A correlation in the Ising ferromagnet on a two-dimensional net with coordination 5

The infinite net has sites A and B in each cell (x,y). The bonds are A–A(0,1), A–B, A–B(−1,−1), A–B(−1,1), B–B(0,1) and their translates, where a bare letter means cell 0. Each site has a spin + or −, and δᵢⱼ is 1 for equal spins and 0 otherwise. The Boltzmann weight has a factor (4/3)^δᵢⱼ for each bond. Up to a shift of the energy's zero, that is H = −ΣJσᵢσⱼ with βJ = 0.144. Bound ⟨δᵢⱼ⟩ on sites A and B(−1,1), averaged over the lattice's symmetries, in any periodic Gibbs state.

Bounds are rounded outwards (lower ones down, upper ones up), and the gaps between them come from the printed numbers.

Averaging over lattice symmetries and reversing all spins keeps a state Gibbs. In a Gibbs state any finite set of free sites has Boltzmann probabilities given its boundary (the Dobrushin–Lanford–Ruelle equations), but the boundary's distribution is unknown. So any quantity's average lies between its least and greatest conditional mean, and terms that average to zero by symmetry may be added to it first. The tables give these conditional means, with one boundary state for each distinct row of means, and in each ⟨X⟩ is the wanted average.

Let site 0 = A be free, with the boundary 1 = A(0,1), 2 = A(0,−1), 3 = B, 4 = B(−1,−1), 5 = B(−1,1). Take X = (δ₀₄ + δ₀₅)/2.
boundary | odds +:− | X
+++++ | 1024:243 | 1024/1267
++++− | 64:27 | 1/2
+++−− | 4:3 | 3/7
++−++ | 64:27 | 64/91
++−−− | 3:4 | 4/7
X is least at +++−−, so ⟨X⟩ ≥ 3/7. X is greatest at +++++, so ⟨X⟩ ≤ 1024/1267.

Let sites 0 = B(−1,−1) and 1 = A be free, with the boundary 2 = A(−1,−1), 3 = A(0,−2), 4 = B(−1,0), 5 = B(−1,−2), 6 = A(0,1), 7 = A(0,−1), 8 = B, 9 = B(−1,1). Take X = δ₀₁, Y = (δ₀₃ + δ₁₉)/2 and V = δ₄₇. By symmetry ⟨X⟩ = ⟨Y⟩ and ⟨X⟩ = ⟨V⟩.
boundary | odds ++:+−:−+:−− | X | Y | V | X − (2/9)(X − Y) + (1/33)(X − V) | X + (5/19)(X − Y) + (1/24)(X − V)
++++++++ | 65536:15552:15552:6561 | 0.6986 | 0.7857 | 1 | 0.709 | 0.663
+++++++− | 4096:1728:972:729 | 193/301 | 0.550 | 1 | 0.610 | 0.650
++++++−+ | 4096:1728:972:729 | 193/301 | 0.7237 | 1 | 0.649 | 0.605
++++++−− | 1024:768:243:324 | 4/7 | 206/337 | 1 | 0.567 | 0.543
+++++−++ | 4096:1728:972:729 | 193/301 | 0.724 | 0 | 0.679 | 0.646
+++++−+− | 1024:768:243:324 | 4/7 | 206/337 | 0 | 0.598 | 0.585
+++++−−+ | 1024:768:243:324 | 4/7 | 437/674 | 0 | 0.606 | 0.575
+++++−−− | 3072:4096:729:1728 | 192/385 | 0.675 | 0 | 0.553 | 0.473
++++−+−+ | 1024:768:243:324 | 4/7 | 437/674 | 1 | 0.576 | 0.533
++++−+−− | 3072:4096:729:1728 | 192/385 | 0.675 | 1 | 0.523 | 0.431
++++−−−+ | 3072:4096:729:1728 | 192/385 | 0.570 | 0 | 0.530 | 0.501
++++−−−− | 27648:65536:6561:27648 | 0.434 | 0.731 | 0 | 0.513 | 0.374
+++−+++− | 256:108:108:81 | 337/553 | 1/2 | 1 | 0.573 | 0.622
+++−++−+ | 256:108:108:81 | 337/553 | 52/79 | 1 | 0.608 | 0.580
+++−++−− | 64:48:27:36 | 4/7 | 14/25 | 1 | 0.556 | 0.557
+++−+−++ | 256:108:108:81 | 337/553 | 52/79 | 0 | 0.639 | 0.622
+++−+−+− | 64:48:27:36 | 4/7 | 14/25 | 0 | 0.586 | 0.598
+++−+−−+ | 64:48:27:36 | 4/7 | 29/50 | 0 | 0.591 | 0.593
+++−+−−− | 192:256:81:192 | 384/721 | 64/103 | 0 | 0.568 | 0.531
+++−−+−+ | 64:48:27:36 | 4/7 | 29/50 | 1 | 0.560 | 0.551
+++−−+−− | 192:256:81:192 | 384/721 | 64/103 | 1 | 0.538 | 0.490
+++−−−−+ | 192:256:81:192 | 384/721 | 1/2 | 0 | 0.541 | 0.563
++−++++− | 256:108:108:81 | 337/553 | 1/2 | 0 | 0.604 | 0.6636
++−+−−−+ | 192:256:81:192 | 384/721 | 1/2 | 1 | 0.51119 | 0.522
++−−+++− | 64:27:48:36 | 4/7 | 11/25 | 0 | 0.560 | 0.630
++−−++−− | 4:3:3:4 | 4/7 | 1/2 | 0 | 0.573 | 0.614
++−−+−+− | 4:3:3:4 | 4/7 | 1/2 | 1 | 0.543 | 0.572
++−−−−−+ | 36:48:27:64 | 4/7 | 21/50 | 1 | 0.525 | 0.593
+−+++++− | 256:108:108:81 | 337/553 | 27/79 | 1 | 0.538 | 0.66356
+−+++−+− | 64:48:27:36 | 4/7 | 21/50 | 0 | 0.555 | 0.635
+−++−+−+ | 64:48:27:36 | 4/7 | 11/25 | 1 | 0.529 | 0.588
+−++−−−+ | 192:256:81:192 | 384/721 | 39/103 | 0 | 0.515 | 0.595
X − (2/9)(X − Y) + (1/33)(X − V) is least at ++−+−−−+, so ⟨X⟩ ≥ 0.5111. X + (5/19)(X − Y) + (1/24)(X − V) is greatest at ++−++++−, so ⟨X⟩ ≤ 0.6636.

Using every such identity gives a linear program for the boundary states' probabilities. Each row below adds one set of free sites, which replaces any that it contains. Gaps are relative to |⟨δᵢⱼ⟩ − 1/2|, the distance from random states, which is 0.0820 at the last row's midpoint.
region added | unknowns | ⟨δᵢⱼ⟩ ≥ | ⟨δᵢⱼ⟩ ≤ | gap | time
each single site | 10 | 0.428 | 0.809 | 465% | 0.01 s
B(−1,−1), A | 72 | 0.541 | 0.635 | 115% | 0.03 s
A, B | 116 | 0.543 | 0.631 | 107% | 0.04 s
A, A(0,1) | 188 | 0.543 | 0.631 | 107% | 0.1 s
B(−1,0), A, A(0,1) | 172 | 0.549 | 0.620 | 87% | 0.1 s
A, B(−1,1), A(0,2) | 444 | 0.562 | 0.612 | 61% | 0.6 s
B(−1,0), A, B(−1,1), A(0,1) | 360 | 0.562 | 0.612 | 61% | 0.2 s
B(−1,0), A, B(−1,1), A(0,1), A(0,2) | 556 | 0.566 | 0.599 | 40% | 1 s
B(−1,0), A, B(−1,1), A(0,1), B(−1,2), A(0,2) | 196 | 0.566 | 0.599 | 40% | 0.2 s
B(−1,0), A, B(−1,1), A(0,1), B(0,1), B(−1,2), A(0,2) | 528 | 0.571 | 0.593 | 27% | 3 s

In row 8, the range is [0.498, 0.658] from one region and its own symmetries alone, the same with identities between single sites and [0.566, 0.599] with those between pairs. With the weight (4/3)^(δᵢⱼ) changed to w^(δᵢⱼ), row 8 gives [0.523, 0.525] at w = 11/10, [0.543, 0.553] at w = 6/5, [0.610, 0.769] at w = 5/3 and [0.666, 0.974] at w = 5/2.